Relaxation rate of the Fredrickson–Andersen chain with a softened constraint

In equilibrium the sites of an infinite chain independently hold 0 or 1, with probabilities 4/5 and 1/5. Site i is redrawn at rate 1 if at least one of the sets {i − 1} and {i + 1} holds only 1's, and at rate 1/100 otherwise. Bound the generator's gap Δ.

All bounds are rounded outwards (lower ones down, upper ones up). The percentage width comes from the printed bounds, as does the percentage after “at least”, which is rounded down.

Minus the generator is H = Σhᵢ, where hᵢ = g(1 − average over site i), and the rate g depends on the context, which is written with a dot for that site. Comparison with independent sites gives Δ ≥ 1/100.

On 2 free sites (in parentheses) between fixed ones, the nonzero blocks of H are
0(00,01,10,11)0: [[2,−1,−1,0], [−4,104,0,−100], [−4,0,104,−100], [0,−400,−400,800]]/500, characteristic polynomial x(125x − 26)(250x² − 453x + 5), eigenvalues 0, 0.0111, 26/125, 1.80
0(00,01,10,11)1 (and 1 more with this spectrum): [[101,−100,−1,0], [−400,500,0,−100], [−4,0,104,−100], [0,−400,−400,800]]/500, characteristic polynomial x(x − 1)(500x² − 1005x + 109), eigenvalues 0, 0.115, 1, 1.89
1(00,01,10,11)1: [[2,−1,−1,0], [−4,5,0,−1], [−4,0,5,−1], [0,−4,−4,8]]/5, eigenvalues 0, 1 (×2), 2

On 3 free sites, the slowest blocks of H are
0(000,001,010,011,100,101,110,111)0: [[3,−1,−1,0,−1,0,0,0], [−4,105,0,−100,0,−1,0,0], [−4,0,204,−100,0,0,−100,0], [0,−400,−400,900,0,0,0,−100], [−4,0,0,0,105,−1,−100,0], [0,−4,0,0,−4,108,0,−100], [0,0,−400,0,−400,0,900,−100], [0,0,0,−400,0,−400,−400,1200]]/500, eigenvalues 0, 0.0122, 0.115, 0.152, 0.304, …
0(000,001,010,011,100,101,110,111)1 (and 1 more with this spectrum): [[102,−100,−1,0,−1,0,0,0], [−400,501,0,−100,0,−1,0,0], [−4,0,204,−100,0,0,−100,0], [0,−400,−400,900,0,0,0,−100], [−4,0,0,0,204,−100,−100,0], [0,−4,0,0,−400,504,0,−100], [0,0,−400,0,−400,0,900,−100], [0,0,0,−400,0,−400,−400,1200]]/500, eigenvalues 0, 0.0591, 0.261, 1, 1.11, …

Upper bounds. A test function Σₓe^(ikx)uₓ gives Δ ≤ f/S, its Dirichlet form over its variance, per site. Below, [w] is 1 where the string w occurs and 0 elsewhere. For u = [000000] at k = 0, f sums probability × rate × |change|² over one direction of each move that contributes: 00000(1→0)00000 0.0215 × 1/125 × 36; 00000(1→0)00001 0.00537 × 1/125 × 25; 00000(1→0)0001 0.00671 × 1/125 × 16; 00000(1→0)001 0.00839 × 1/125 × 9; 00000(1→0)01 0.0105 × 1/125 × 4; 00000(1→0)1 0.0131 × 4/5 × 1; 10000(1→0)00000 0.00537 × 1/125 × 25; 10000(1→0)00001 0.00134 × 1/125 × 16; 10000(1→0)0001 0.00168 × 1/125 × 9; 10000(1→0)001 0.00210 × 1/125 × 4; 10000(1→0)01 0.00262 × 1/125 × 1; 1000(1→0)00000 0.00671 × 1/125 × 16; 1000(1→0)00001 0.00168 × 1/125 × 9; 1000(1→0)0001 0.00210 × 1/125 × 4; 1000(1→0)001 0.00262 × 1/125 × 1; 100(1→0)00000 0.00839 × 1/125 × 9; 100(1→0)00001 0.00210 × 1/125 × 4; 100(1→0)0001 0.00262 × 1/125 × 1; 10(1→0)00000 0.0105 × 1/125 × 4; 10(1→0)00001 0.00262 × 1/125 × 1; 1(1→0)00000 0.0131 × 4/5 × 1. S is the Fourier sum of the covariances at all distances, and both come from unrounded values. The best few distinct bounds from each length of string, with k the best multiple of π/2 or π/3 for each u:
u | mean | covariance at distance 0, 1, … | k | S | f | Δ ≤
[0] | 4/5 | 4/25 | 0 | 4/25 | 916/15625 | 229/625
[00] | 16/25 | 144/625, 64/625 | 0 | 272/625 | 864/15625 | 54/425
[01] | 4/25 | 84/625, −16/625 | 0 | 52/625 | 116/15625 | 29/325
[000] | 64/125 | 0.250, 0.147, 0.0655 | 0 | 2112/3125 | 0.0482 | 0.0714
[001] | 16/125 | 0.112, −256/15625, −256/15625 | 0 | 144/3125 | 4272/390625 | 89/375
[0000] | 256/625 | 0.242, 0.160, 0.0944, 0.0419 | 0 | 0.834 | 0.0426 | 0.0511
[00000] | 1024/3125 | 0.220, 0.155, 0.102, 0.0604, … | 0 | 0.9090 | 0.03782 | 0.0417
[000000] | 0.262 | 0.193, 0.141, 0.0991, 0.0655, … | 0 | 0.916 | 0.0336 | 0.0367
Optimizing u on 2, 3, 7, 9 sites (2, 4, 64, 256 parameters, 0.6 s) gives Δ ≤ 0.0593, 0.0372, 0.0246, 0.0237 at k = 0.

Lower bounds. Let εₘ be the least nonzero level of m consecutive terms with the worst fixed boundary. Terms more than 1 apart commute, so their products are ≥ 0, and ‖h‖ ≤ 1. Squaring the block and adding its translates, as Knabe did, then gives Δ ≥ (mεₘ − 1)/(m − 1), which no length below makes positive. More flexibly, a semidefinite program makes Σᵢⱼhᵢhⱼ/(m − |i − j|) − γΣhᵢ/m + Y⊗1 − 1⊗Y ≥ 0 on the block, where Y acts on the excited states of m − 1 terms, within each class of strings that they connect. Over all translates Y cancels and only distant products are missing, so H² ≥ γH and Δ ≥ γ.
m | largest matrix | εₘ ≥ | that boundary | unknowns in Y | γ | seconds
2 | 4 | 0.0111 | 0…0 | 4 | fails (≈ −0.52) | 0.01
3 | 8 | 0.0122 | 0…0 | 24 | 0.00688 | 0.03
4 | 16 | 0.0133 | 0…0 | 112 | 0.0139 | 0.05
5 | 32 | 0.0144 | 0…0 | 480 | 0.0165 | 0.1
6 | 64 | 0.0153 | 0…0 | 1984 | 0.0185 | 3
7 | 128 | 0.0162 | 0…0 | 8064 | 0.0200 | 90
8 | 256 | 0.0170 | 0…0 | – | not run | 0.2

What mattered at m = 6. Each version of that inequality is limited by a worst block state (uncertified), whose products at distance 0, 1, … add up to about the best γ, in units of its energy. With Y = 0 it has 12, 18, 20, 20, 18, 12% of its energy on successive terms, whereas Y forces equal shares.
version | % of its energy in the leading contexts | products by distance | γ
Y = 0 | 0·1: 36, 1·0: 36, 0·0: 27, 1·1: 1 | 0.731, −0.841, 0.019, 0.002, 0.001, 0.0001 | none
no products beyond distance 1 | 1·1: 29, 0·1: 26, 1·0: 26, 0·0: 19 | 0.811, −1.012 | none
full | 0·0: 77, 0·1: 9, 1·0: 9, 1·1: 5 | 0.2320, −0.2544, 0.0334, 0.0036, 0.0022, 0.0018 | 0.0185

So 0.0200 ≤ Δ ≤ 0.0237, a width of 16% of the upper bound. The level ε₈ ≤ 0.0171, with 11, 12, 13, 14, 14, 13, 12, 11% of its energy on successive terms, lies at least 14% below Δ: the ends put it inside the bulk gap.